Closed walks for free fermions on an infinite decorated chain of three sites per cell

Each site has one fermion mode, and the number of particles is free. H is the sum of h over all shifts of the site numbers by multiples of 3. Enclose the ground-state energy per cell, e₀, for
  (a) h = (−c₁†c₂ − 2c₁†c₃ + c₂†c₃ − c₂†c₄ + c₂†c₅ − 2c₃†c₆ + h.c.)
  (b) h = (−3c₁†c₂ − c₁†c₃ − 2c₂†c₃ − 2c₂†c₄ − 3c₂†c₅ − 3c₃†c₆ + h.c.) + 2c₁†c₁ + c₂†c₂
  (c) h = (−2c₁†c₂ − 2c₁†c₃ − 2c₂†c₃ − 2c₂†c₄ − c₂†c₅ − 2c₃†c₆ + h.c.) + c₁†c₁ + c₂†c₂

Bounds, including intermediate ones, are rounded outwards (lower ones down, upper ones up). Percentages come from the rounded numbers as printed.

(a) Let T be the one-particle matrix, with traces per cell. Filling its negative levels gives e₀ = (tr T − S)/2, with S = tr |T|. S is bounded through the traces of powers of T, which are sums over closed walks. Here tr T = 0. Applied to each site's unit vector, T, T² and T³ give the nonzero amplitudes (with × marking repeats)
  site 1: {−2, −1 ×2}, {−3, −1 ×4, 1 ×2, 3, 4, 6}, {−29, −10, −8 ×2, −7, −4 ×2, −2, −1 ×4, 1 ×2, 6}
  site 2: {−1 ×2, 1 ×3}, {−3, −1 ×4, 1 ×5, 2, 5}, {−10, −8, −2, −1 ×4, 1 ×3, 2 ×2, 3, 8, 9 ×2, 11}
  site 3: {−2 ×3, 1}, {−1 ×2, 1, 2, 3, 4 ×3, 13}, {−41 ×2, −29, −8 ×3, −7, −1 ×4, 1, 3, 4, 11}
Their squared norms add up to tr T² = 6 + 5 + 13 = 24, tr T⁴ = 76 + 47 + 233 = 356 and tr T⁶ = 1196 + 539 + 4595 = 6330. By Hölder's inequality, √((tr T²)³/tr T⁴) ≤ S ≤ √(n tr T²) for n sites. That is √(24³/356) ≤ S ≤ √(3·24), or 6.2314 ≤ S ≤ 8.4853.

By the rows' sums of absolute values, every level has a size x between 0 and 7. Sum over the levels a polynomial that is nonnegative there, and whose only odd power is x:
  (2x − 5)²(7 − x)(x + 12) = −4x⁴ + 411x² − 1805x + 2100, so S ≤ (−4·356 + 411·24 + 2100·3)/1805 = 2948/361 ≤ 8.1663
  (x² − 6x + 7)²(x² + 12x + 43) = x⁶ − 51x⁴ + 1191x² − 3024x + 2107, so S ≤ (6330 − 51·356 + 1191·24 + 2107·3)/3024 = 1099/144 ≤ 7.6320
Finally, e₀ = −S/2.

Hence −3.8160 ≤ e₀ ≤ −3.1157, a gap of 22% of the upper bound's depth below the spectrum's mean (at 0). A grid of wavevectors gives −3.657 (uncertified).

(b) Here tr T = 3. Applied to each site's unit vector, T, T² and T³ give the nonzero amplitudes
  site 1: {−3, −2, −1, 2}, {−1, 3 ×2, 4, 6 ×3, 7, 9, 18}, {−111, −80, −46, −36, −33, −27, −24, −18 ×3, −16 ×2, −15, −12, −9, 29}
  site 2: {−3 ×3, −2 ×2, 1}, {−1, 1, 3, 6, 9 ×3, 12, 14, 36}, {−184 ×2, −149, −111, −80, −66, −54, −27 ×3, −18, −15, −12 ×2, −9 ×2, −6, 31}
  site 3: {−3 ×2, −2, −1}, {1, 3, 4, 7, 9 ×2, 12, 14, 23}, {−149, −127 ×2, −66, −54, −46, −36, −33, −27 ×2, −24, −12, −9, −6 ×2}
So tr T² = 18 + 36 + 23 = 77, tr T⁴ = 597 + 1926 + 1106 = 3629 and tr T⁶ = 27302 + 120089 + 68563 = 215954. By Hölder's inequality, √(77³/3629) ≤ S ≤ √(3·77), or 11.2161 ≤ S ≤ 15.1987.

Now x ≤ 14:
  (x − 5)²(14 − x)(x + 24) = −x⁴ + 411x² − 3610x + 8400, so S ≤ (−3629 + 411·77 + 8400·3)/3610 ≤ 14.7419
  (x² − 11x + 25)²(x² + 22x + 146) = x⁶ − 167x⁴ + 13491x² − 66550x + 91250, so S ≤ (215954 − 167·3629 + 13491·77 + 91250·3)/66550 ≤ 13.8613
Finally, e₀ = (3 − S)/2.

Hence −5.4307 ≤ e₀ ≤ −4.1080, a gap of 24% of the upper bound's depth below the spectrum's mean (at 3/2). A grid of wavevectors gives −5.120.

(c) Here tr T = 2. Applied to each site's unit vector, T, T² and T³ give the nonzero amplitudes
  site 1: {−2 ×3, 1}, {−2, 2 ×4, 4 ×3, 8, 13}, {−56, −54, −36, −20, −16 ×2, −12 ×2, −8 ×2, −4 ×3, −2 ×2, 9}
  site 2: {−2 ×3, −1 ×2, 1}, {−2, 1 ×2, 2 ×6, 6, 10, 15}, {−66, −56, −36, −34 ×2, −26, −16, −14, −12, −5 ×2, −4 ×2, −2 ×2, −1 ×2, 7}
  site 3: {−2 ×4}, {2 ×2, 4 ×3, 6, 8, 10, 16}, {−68 ×2, −66, −54, −26, −20, −16, −14, −12, −8 ×5, −4}
So tr T² = 13 + 15 + 16 = 44, tr T⁴ = 301 + 391 + 512 = 1204 and tr T⁶ = 8813 + 12513 + 18528 = 39854. By Hölder's inequality, √(44³/1204) ≤ S ≤ √(3·44), or 8.4113 ≤ S ≤ 11.4892.

Now x ≤ 9:
  (2x − 7)²(9 − x)(x + 16) = −4x⁴ + 723x² − 4375x + 7056, so S ≤ (−4·1204 + 723·44 + 7056·3)/4375 ≤ 11.0090
  (x² − 8x + 13)²(x² + 16x + 77) = x⁶ − 89x⁴ + 3771x² − 13312x + 13013, so S ≤ (39854 − 89·1204 + 3771·44 + 13013·3)/13312 ≤ 10.3412
Finally, e₀ = (2 − S)/2.

Hence −4.1706 ≤ e₀ ≤ −3.2056, a gap of 23% of the upper bound's depth below the spectrum's mean (at 1). A grid of wavevectors gives −3.931.